Which excitation classes a density-matrix bound needs: nitryl chloride (NO₂Cl) with N–Cl at 2.3 Å, (10e, 9o)

The model geometry is planar C2v, with these bond lengths in Å: N–Cl 1.88; each N–O 1.18. Angle: O1–N–O2 133°. From there N–Cl is set to 2.3 Å, the pieces moving rigidly. H is the Coulomb Hamiltonian of 10 electrons in the 9 natural orbitals of a ¹A₁ CASSCF/cc-pVDZ solution, with 15 inner orbitals (8 a₁, 2 b₁, 5 b₂) kept full. This finite model is defined by its integrals in double precision, and its lower bounds say nothing about the continuum.

Orbitals (C2v labels; main atomic weights):
1 (a₁): σ(N–O); O 2p 52%, N 2s 45%
2 (b₁): π(N–O); N 2p 53%, O 2p 46%
3 (b₂): σ(N–O); O 2p 59%, N 2p 39%
4 (a₂): nonbonding π; O 2p 99%
5 (a₁): σ(N–Cl); Cl 3p 57%, N 2p 23%
6 (a₁): σ*(N–Cl); Cl 3p 43%, N 2p 24%, O 2p 20%
7 (b₁): π*(N–O); O 2p 52%, N 2p 46%
8 (a₁): σ*(N–O); O 2p 37%, N 2s 27%, N 2p 19%
9 (b₂): σ*(N–O); N 2p 45%, O 2p 34%

The determinant Φ with occupations |222220000⟩ lies at −663.4634 hartree. E is H's lowest singlet eigenvalue, in millihartree (mEh) from there, and −E will be called the correlation energy. If operators are sorted by whether each index is filled or empty in Φ, which classes tighten the lower bound?

Energy bounds are rounded outwards (lower ones down, upper ones up). The gaps and percentages that follow come from the printed numbers.

⟨H⟩ is linear in the one- and two-electron density matrices (the moments), so its minimum under conditions that every state obeys is a lower bound, here certified in interval arithmetic. The minimizing moments are called the optimum. With annihilators a, occupations n = a†a and their total N, ⟨B†B⟩ ≥ 0 for any linear combination B of monomials aa (D), a†a† (Q) or a†a (G). For aaa (T1) or a†aa (T2), the three-electron terms cancel in ⟨B†B + BB†⟩ ≥ 0. The moments are spin-invariant, and obey the sum rules ⟨X(N − 10)⟩ = ⟨XS_z⟩ = 0 for X = 1 or a†a.

Full CI (1,380 ¹A₁ functions) gives a state Ψ with the leading weights |222220000⟩ 0.825, |222202000⟩ 0.100, |222020200⟩ 0.024, |221120110⟩ 0.0057, |211220101⟩ 0.0055, |202220200⟩ 0.0049 and occupations 1.982, 1.972, 1.969, 1.929, 1.778, 0.225, 0.098, 0.024, 0.022. Ψ proves E ≤ −199.134 and is numerically exact, so a lower bound's gap to that is its own slack. DQG gives E ≥ −229.5 in 0.5 s, a gap of 30.366 mEh, or 15% of the correlation energy.

Write o for an annihilator on the filled orbitals 1, 2, 3, 4 and 5, and v for one on the empty 6, 7, 8 and 9. The column Φ has ⟨B†B⟩, or ⟨B†B + BB†⟩, in Φ for a monomial B on distinct spin orbitals. Moments are uncertified. Barring one class of monomials from the B of DQG gives:
class | monomials | Φ | E ≥ without it | factor on the gap
oo (D) | C(10,2) = 45 | 1 | −233.1 | ×1.12
ov (D) | 10×8 = 80 | 0 | −231.6 | ×1.07
vv (D) | C(8,2) = 28 | 0 | −233.4 | ×1.13
o†o† (Q) | C(10,2) = 45 | 0 | −245.3 | ×1.52
o†v† (Q) | 10×8 = 80 | 0 | −241.0 | ×1.38
v†v† (Q) | C(8,2) = 28 | 1 | −244.6 | ×1.50
o†o (G) | 10×10 = 100 | 0 | −486 | ×9.45
o†v (G) | 10×8 = 80 | 0 | −836 | ×21.0
v†o (G) | 8×10 = 80 | 1 | −775 | ×19.0
v†v (G) | 8×8 = 64 | 0 | −434 | ×7.73

Without vv, the optimum violates D, for example on orbitals 5 [σ(N–Cl)], 6 [σ*(N–Cl)] and 9 [σ*(N–O)]. Take B₁ = a₅↓a₅↑, B₂ = a₆↓a₆↑ and B₃ = a₉↓a₉↑.
rounded mean of | Ψ | optimum
B₁†B₁ = n₅↑n₅↓ | 0.886 | 0.883
B₂†B₂ = n₆↑n₆↓ | 0.108 | 0.116
B₃†B₃ = n₉↑n₉↓ | 0.003 | 0.005
B₁†B₂ = a†₅↑a†₅↓a₆↓a₆↑ | −0.306 | −0.308
B₁†B₃ = a†₅↑a†₅↓a₉↓a₉↑ | −0.004 | −0.029
B₂†B₃ = a†₆↑a†₆↓a₉↓a₉↑ | 0.002 | −0.007
For B = B₁ + 3B₂ + 3B₃, the last column gives ⟨B†B⟩ = 0.883 + 9×0.116 + 9×0.005 − 6×0.308 − 6×0.029 − 18×0.007 = −0.176, against 0.061 in Ψ.

Without o†o†, the optimum violates Q, for example on orbitals 4 [nonbonding π] and 7 [π*(N–O)]. Take B₁ = a†₇↑a†₇↓ and B₂ = a†₄↑a†₄↓.
rounded mean of | Ψ | optimum
B₁†B₁ = (1−n₇↑)(1−n₇↓) = 1 − n₇↑ − n₇↓ + n₇↑n₇↓ | 0.937 | 0.926
B₂†B₂ = (1−n₄↑)(1−n₄↓) = 1 − n₄↑ − n₄↓ + n₄↑n₄↓ | 0.028 | 0.006
B₁†B₂ = a₇↓a₇↑a†₄↑a†₄↓ = a†₄↑a†₄↓a₇↓a₇↑ | −0.159 | −0.187
In the last column the cross term's size exceeds the Cauchy–Schwarz limit √(0.926×0.006) = 0.075. For B = B₁ + 4B₂, ⟨B†B⟩ = 0.926 + 16×0.006 − 8×0.187 = −0.474, against 0.113 in Ψ.

Without o†v, the optimum violates G, for example on orbitals 1 [σ(N–O)], 5 [σ(N–Cl)], 6 [σ*(N–Cl)] and 8 [σ*(N–O)]. Take B₁ = a†₆↑a₅↑, B₂ = a†₅↓a₆↓ and B₃ = a†₁↑a₈↑.
rounded mean of | Ψ | optimum
B₁†B₁ = n₅↑(1−n₆↑) = n₅↑ − n₅↑n₆↑ | 0.885 | 0.732
B₂†B₂ = (1−n₅↓)n₆↓ = n₆↓ − n₅↓n₆↓ | 0.108 | 0.146
B₃†B₃ = (1−n₁↑)n₈↑ = n₈↑ − n₁↑n₈↑ | 0.005 | 0.069
B₁†B₂ = a†₅↑a₆↑a†₅↓a₆↓ = a†₅↑a†₅↓a₆↓a₆↑ | −0.306 | −0.289
B₁†B₃ = a†₅↑a₆↑a†₁↑a₈↑ = −a†₁↑a†₅↑a₈↑a₆↑ | −0.007 | −0.189
B₂†B₃ = a†₆↓a₅↓a†₁↑a₈↑ = −a†₁↑a†₆↓a₈↑a₅↓ | 0.003 | −0.028
For B = B₁ + 2B₂ + 2B₃, the last column gives ⟨B†B⟩ = 0.732 + 4×0.146 + 4×0.069 − 4×0.289 − 4×0.189 − 8×0.028 = −0.544, against 0.109 in Ψ.

Now add one three-index class to DQG. An eigenvalue is the least value of a condition's mean square over B with coefficients of norm 1, here at the DQG optimum (– if above −10⁻⁵).
class | monomials | Φ | eigenvalue | E ≥ | gap closed
ooo (T1) | C(10,3) = 120 | 1 | – | −229.5 | 0%
oov (T1) | C(10,2)×8 = 360 | 0 | −0.0064 | −225.4 | 14%
ovv (T1) | 10×C(8,2) = 280 | 0 | −0.0057 | −227.0 | 8.2%
vvv (T1) | C(8,3) = 56 | 1 | – | −229.5 | 0%
o†oo (T2) | 10×C(10,2) = 450 | 0 | −0.0043 | −229.1 | 1.3%
o†ov (T2) | 10×10×8 = 800 | 0 | −0.0073 | −224.9 | 15%
o†vv (T2) | 10×C(8,2) = 280 | 1 | – | −229.5 | 0%
v†oo (T2) | 8×C(10,2) = 360 | 1 | – | −229.5 | 0%
v†ov (T2) | 8×10×8 = 640 | 0 | −0.0050 | −226.6 | 9.6%
v†vv (T2) | 8×C(8,2) = 224 | 0 | −0.00012 | −229.5 | 0%

Within o†ov, the DQG optimum violates T2, for example on orbitals 1 [σ(N–O)], 5 [σ(N–Cl)] and 8 [σ*(N–O)]. Take B₁ = a†₁↓a₈↑a₁↑ and B₂ = a†₅↓a₈↑a₁↑ (braces are anticommutators).
rounded mean of | Ψ | DQG
{B₁†, B₁} = n₁↑(1−n₁↓)n₈↑ + (1−n₁↑)n₁↓(1−n₈↑) = n₁↓ − n₁↑n₁↓ + n₁↑n₈↑ − n₁↓n₈↑ | 0.0042 | 0.0009
{B₂†, B₂} = n₁↑(1−n₅↓)n₈↑ + (1−n₁↑)n₅↓(1−n₈↑) | 0.0050 | 0.0002
{B₁†, B₂} = −[n₁↑n₈↑ − (1−n₁↑)(1−n₈↑)]a†₅↓a₁↓ = (1 − n₁↑ − n₈↑)a†₅↓a₁↓ | −0.0005 | −0.0024
In the last column the cross term's size exceeds the Cauchy–Schwarz limit √(0.0009×0.0002) = 0.0004. For B = B₁ + B₂, ⟨B†B + BB†⟩ = 0.0009 + 0.0002 − 2×0.0024 = −0.0037, against 0.0082 in Ψ. Alone, this 2×2 block gains next to nothing.

Two classes in the same B also bring their cross terms. The best six of the 21 pairs within T1 or T2:
pair | their separate shares | E ≥ | gap closed
oov with ovv | 14% and 8.2% | −218.94 | 35%
o†ov with v†ov | 15% and 9.6% | −219.6 | 33%
o†ov with v†vv | 15% and 0% | −220.2 | 31%
o†oo with v†ov | 1.3% and 9.6% | −220.3 | 30%
o†ov with v†oo | 15% and 0% | −221.2 | 27%
o†oo with o†ov | 1.3% and 15% | −222.8 | 22%

Across oov and ovv, the DQG optimum violates T1, for example on orbitals 2 [π(N–O)], 4 [nonbonding π] and 7 [π*(N–O)]. Take B₁ = a₇↓a₇↑a₄↑ and B₂ = a₇↑a₄↓a₂↑.
rounded mean of | Ψ | DQG
{B₁†, B₁} = n₄↑n₇↑n₇↓ + (1−n₄↑)(1−n₇↑)(1−n₇↓) = 1 − n₄↑ − n₇↑ − n₇↓ + n₄↑n₇↑ + n₄↑n₇↓ + n₇↑n₇↓ | 0.0073 | 0.0049
{B₂†, B₂} = n₂↑n₄↓n₇↑ + (1−n₂↑)(1−n₄↓)(1−n₇↑) | 0.0088 | 0.0043
{B₁†, B₂} = −[n₇↑ + (1−n₇↑)]a†₄↑a†₇↓a₄↓a₂↑ = −a†₄↑a†₇↓a₄↓a₂↑ | 0.0019 | 0.0064
In the last column the cross term's size exceeds the Cauchy–Schwarz limit √(0.0049×0.0043) = 0.0046. For B = B₁ − B₂, ⟨B†B + BB†⟩ = 0.0049 + 0.0043 − 2×0.0064 = −0.0036, against 0.0123 in Ψ. Alone, this 2×2 block gains next to nothing.

Across o†ov and v†ov, the DQG optimum violates T2, for example on orbitals 2 [π(N–O)], 4 [nonbonding π], 6 [σ*(N–Cl)] and 7 [π*(N–O)]. Take B₁ = a†₄↓a₇↑a₂↑, B₂ = a†₆↓a₆↑a₄↑ and B₃ = a†₂↓a₇↑a₄↑, with {B₁†, B₂} = 0.
rounded mean of | Ψ | DQG
{B₁†, B₁} = n₂↑(1−n₄↓)n₇↑ + (1−n₂↑)n₄↓(1−n₇↑) = n₄↓ − n₂↑n₄↓ + n₂↑n₇↑ − n₄↓n₇↑ | 0.0292 | 0.0311
{B₂†, B₂} = n₄↑n₆↑(1−n₆↓) + (1−n₄↑)(1−n₆↑)n₆↓ | 0.0051 | 0.0106
{B₃†, B₃} = (1−n₂↓)n₄↑n₇↑ + n₂↓(1−n₄↑)(1−n₇↑) | 0.0069 | 0.0067
{B₁†, B₃} = −[n₇↑ + (1−n₇↑)]a†₂↑a†₂↓a₄↓a₄↑ = −a†₂↑a†₂↓a₄↓a₄↑ | −0.0125 | −0.0146
{B₂†, B₃} = −[n₄↑ + (1−n₄↑)]a†₂↓a†₆↑a₇↑a₆↓ = −a†₂↓a†₆↑a₇↑a₆↓ | 0.0000 | −0.0071
For B = B₁ + B₂ + 2B₃, the last column gives ⟨B†B + BB†⟩ = 0.0311 + 0.0106 + 4×0.0067 − 4×0.0146 − 4×0.0071 = −0.0183, against 0.0119 in Ψ. Alone, this 3×3 block gains next to nothing.

From the best pair, classes are added according to the eigenvalue that they expose at the last optimum.
added | eigenvalue | spin-adapted operators | E ≥ | gap over −E | DQG gap closed | seconds
oov, ovv | −0.0081 | 250 | −218.94 | 9.9% | 35% | 0.8
ooo | −0.0084 | 300 | −213.37 | 7.1% | 53% | 1.1
o†ov | −0.0035 | 600 | −213.02 | 7.0% | 54% | 1.6
v†oo | −0.0038 | 740 | −212.21 | 6.6% | 57% | 1.8
o†oo | −0.0023 | 915 | −211.46 | 6.2% | 59% | 2.9
v†vv | −0.0020 | 1003 | −207.41 | 4.2% | 73% | 3.6
v†ov | −0.0021 | 1243 | −203.22 | 2.1% | 87% | 6.7
o†vv | −0.00068 | 1353 | −200.459 | 0.67% | 96% | 6.7
vvv | not calculated | 1377 | −200.459 | 0.67% | 96% | 7.5

With 18% of the operators, oov and ovv bring 36% of what all of T1 and T2 bring.